Casimir bounds for a Heisenberg magnet on the infinite square bilayer with crossed bonds

Site i has spin sᵢ and spin vector Sᵢ (ħ = 1), for which its name also stands. Letters name the sites of a cell, subscripts give the cell's coordinates, and H is the sum of h over all translations. Enclose the ground-state energy per cell, e₀, for
  h = 2a₀₀·a₁₀ + 2a₀₀·a₀₁ + 2b₀₀·b₁₀ + 2b₀₀·b₀₁ + 2a₀₀·b₁₀ + 2a₁₀·b₀₀ + 2a₀₀·b₀₁ + 2a₀₁·b₀₀ + 3a₀₀·b₀₀, with all spins 5/2

Giving each term its own lowest eigenvalue, e₀ ≥ −665/4. Larger blocks can do better, and the addition of angular momenta solves some of them. Translates of a term count as the same term.

If the spins of two groups of sites add up to p ≥ q, the scalar product of their spin vectors is at least −q(p + 1). Allowing stars (a site with some of its neighbours), write h as the sum of the left sides in
  a₀₀·b₀₀ ≥ −(5/2)·(7/2) = −35/4
  a₁₁·(a₁₀ + b₁₀ + a₀₁ + b₀₁ + b₁₁ + a₂₁ + b₂₁ + a₁₂ + b₁₂) ≥ −(5/2)·(47/2) = −235/4
  b₁₁·(a₁₀ + b₁₀ + a₀₁ + b₀₁ + a₁₁ + a₂₁ + b₂₁ + a₁₂ + b₁₂) ≥ −235/4
The shared terms add up: 1 + 1 + 1 = 3 for a₀₀·b₀₀; 1·2 = 2 for a₀₀·a₀₁, a₀₀·a₁₀, b₀₀·b₀₁, b₀₀·b₁₀; 1 + 1 = 2 for a₀₁·b₀₀, a₁₀·b₀₀, a₀₀·b₁₀, a₀₀·b₀₁. So e₀ ≥ −505/4 = −126.25.

Over all pairs of a group with total spin S, Σ Sᵢ·Sⱼ = [S(S+1) − Σ sᵢ(sᵢ+1)]/2. Allowing fully connected groups, write h as the sum of the left sides in
  (5/8)a₁₁·(a₁₀ + b₁₀ + a₀₁ + b₀₁ + a₂₁ + b₂₁ + a₁₂ + b₁₂) ≥ −(5/8)·(5/2)·21 = −525/16
  (5/8)b₁₁·(a₁₀ + b₁₀ + a₀₁ + b₀₁ + a₂₁ + b₂₁ + a₁₂ + b₁₂) ≥ −525/16
  (3/4)[a₀₀·b₀₀ + a₀₀·a₁₀ + a₀₀·b₁₀ + b₀₀·a₁₀ + b₀₀·b₁₀ + a₁₀·b₁₀] ≥ (3/4)(0 − 4·(35/4))/2 = −105/8
  (3/4)[a₀₀·b₀₀ + a₀₀·a₀₁ + a₀₀·b₀₁ + b₀₀·a₀₁ + b₀₀·b₀₁ + a₀₁·b₀₁] ≥ −105/8
Here (5/8)·2 + 3/4 = 2 for a₀₀·a₀₁, a₀₀·a₁₀, b₀₀·b₀₁, b₀₀·b₁₀; 5/8 + 5/8 + 3/4 = 2 for a₀₁·b₀₀, a₁₀·b₀₀, a₀₀·b₁₀, a₀₀·b₀₁; (3/4)·2 + (3/4)·2 = 3 for a₀₀·b₀₀. So e₀ ≥ −735/8 = −91.875. Allowing bipartite blocks (two groups with every bond between them) gains nothing.

For an upper bound, take the state, repeated under the translations (x, y) with x + y even, with
  a₀₀ᶻ = b₀₀ᶻ = 5/2, a₁₀ᶻ = b₁₀ᶻ = −5/2
A bond between separate factors of the state gives ⟨Sᵢᶻ⟩⟨Sⱼᶻ⟩. Two cells give e₀ ≤ [2·(5/2)·(−5/2) + 2·(5/2)·(−5/2) + 2·(5/2)·(−5/2) + 2·(5/2)·(−5/2) + 2·(5/2)·(−5/2) + 2·(5/2)·(−5/2) + 2·(5/2)·(−5/2) + 2·(5/2)·(−5/2) + 3·(5/2)·(5/2) + 2·(−5/2)·(5/2) + 2·(−5/2)·(5/2) + 2·(−5/2)·(5/2) + 2·(−5/2)·(5/2) + 2·(−5/2)·(5/2) + 2·(−5/2)·(5/2) + 2·(−5/2)·(5/2) + 2·(−5/2)·(5/2) + 3·(−5/2)·(−5/2)]/2 = −325/4 = −81.25.

Hence −91.875 ≤ e₀ ≤ −81.25, a gap of 13% of the trial energy's depth below the spectrum's mean (at 0).